Glauber dynamics of the hard-core gas on the cubic lattice with a site on every edge

Every site of the cubic lattice with a site on every edge (each corner site has 6 neighbours; each edge site has 2 neighbours) has a particle (●) or none (○). A configuration's weight has a factor 0 per bond with both ends occupied, 1/4 per particle on corner sites and 2/3 per particle on edge sites. At rate 1 each site is redrawn given the rest. Bound the generator's least nonzero decay rate Δ, for all large periodic systems whose sides are multiples of 6 cells.

All bounds and ranges are rounded outwards (lower limits down, upper ones up). The percentage width comes from the printed bounds.

Dobrushin's bound. A one-site difference between two coupled copies heals at rate 1. It spreads to a neighbour no faster than its influence, the total variation by which it changes that neighbour's law. So Δ ≥ 1 − Σ influence. Throughout, outside neighbours are treated as independent, even if shared or adjacent, which only adds cases. A site's law, as one neighbour (the partner) changes, with one row for each value of its odds:
other neighbours | odds ●:○ without the partner | P(●) if the partner is ●, ○ | influence
corner site:
●●●●● | 0:1 | 0, 0 | 0
○○○○○ | 1:4 | 0, 1/5 | 1/5
edge site:
● | 0:1 | 0, 0 | 0
○ | 2:3 | 0, 2/5 | 2/5
Here weighting corner and edge sites 49:20 multiplies each term by the neighbour's weight over the site's, and 1 − max((120/49)·2/5, (49/10)·1/5) gives Δ ≥ 0.02.

Pairs. Minus the generator is a sum H of projectors hₓ = 1 − (conditional average over site x), which commute unless adjacent, so H² ≥ H + Σ{h,h′} over bonds. Also {h,h′} ≥ −c(th + h′/t) for any t > 0, with c the two sites' maximal correlation given the rest. The largest distinct values:
their odds without each other | joint weights | c²
1:4, 2:3 | [[0,3], [8,12]] | 24²/(3·20·8·15) = 2/25
So c ≤ 0.2829. Then weighting corner and edge sites 26:15 multiplies each term by the neighbour's weight over the site's, and 1 − max((45/13)·0.2829, (52/15)·0.2829) gives Δ ≥ 0.0192.

The coefficient of h may depend on the other sites, which h leaves alone. An exact check shows {h,h′} + ah + a′h′ ≥ 0 with these a, listed by the site's odds without its partner, for partner ●, ○ (a dash where h vanishes):
edge site: 2:3 → –, 0.4899
corner site: 1:4 → –, 0.1633
Over its bonds, a site's a add up to 6·0.1633 = 0.9798 amid ○○○○○○ (corner); 2·0.4899 = 0.9798 amid ○○ (edge). The largest possible sum is 0.9798, so Δ ≥ 0.0202.

Clusters. A semidefinite program shares the products in H² among the bonds and the connected sets of k sites, so that each set's Σb{h,h′} + Σah is ≥ 0 for every boundary. Then Δ ≥ 1 − Σa, summed over the sets that contain a site.
k | shapes | boundary cases | Δ ≥ (each a constant) | Δ ≥ (each a depends on the neighbours) | unknowns in the latter | seconds
2 | 1 | 3 | 0.0202 | 0.0202 | 2 | 0.01
3 | 2 | 11 | 0.223 | 0.223 | 10 | 0.02
4 | 2 | 18 | 0.357 | 0.357 | 16 | 0.04
5 | 4 | 40 | 0.435 | 0.435 | 35 | 0.2
Without the positive products of non-neighbours, k = 5 gives 0.110.

Upper bound. Δ ≤ ⟨H²⟩/⟨H⟩ for any test function. Take Σεₓuₓ, with u = 1, 0 on ●, ○ and ε alternating in sign, of size 4:1 on corner and edge sites. With dₓ = hₓuₓ, the ratio is 1 + 2Σ_bonds Re(ε*ε′)⟨dd′⟩/Σ_sites |ε|²⟨d²⟩. Each average lies between its extremes over all boundary conditions of a surrounding patch:
patch | ⟨d²⟩ corner | ⟨d²⟩ edge | ⟨dd′⟩ | Δ ≤
8 sites (0.02 s) | 0.009 to 0.113 | 0.179 to 0.238 | 0.0032 to 0.0418 | 0.940
10 sites (0.02 s) | 0.0092 to 0.0519 | 0.179 to 0.238 | 0.0032 to 0.0418 | 0.901
14 sites (0.04 s) | 0.0092 to 0.0151 | 0.188 to 0.235 | 0.0032 to 0.0282 | 0.838
20 sites (0.5 s) | 0.0092 to 0.0151 | 0.221 to 0.235 | 0.00346 to 0.0055 | 0.825
Per cell, the last is 1 + (−48·0.00346)/(16·0.0151 + 3·0.235). So 0.435 ≤ Δ ≤ 0.825, a width of 47% of the upper bound.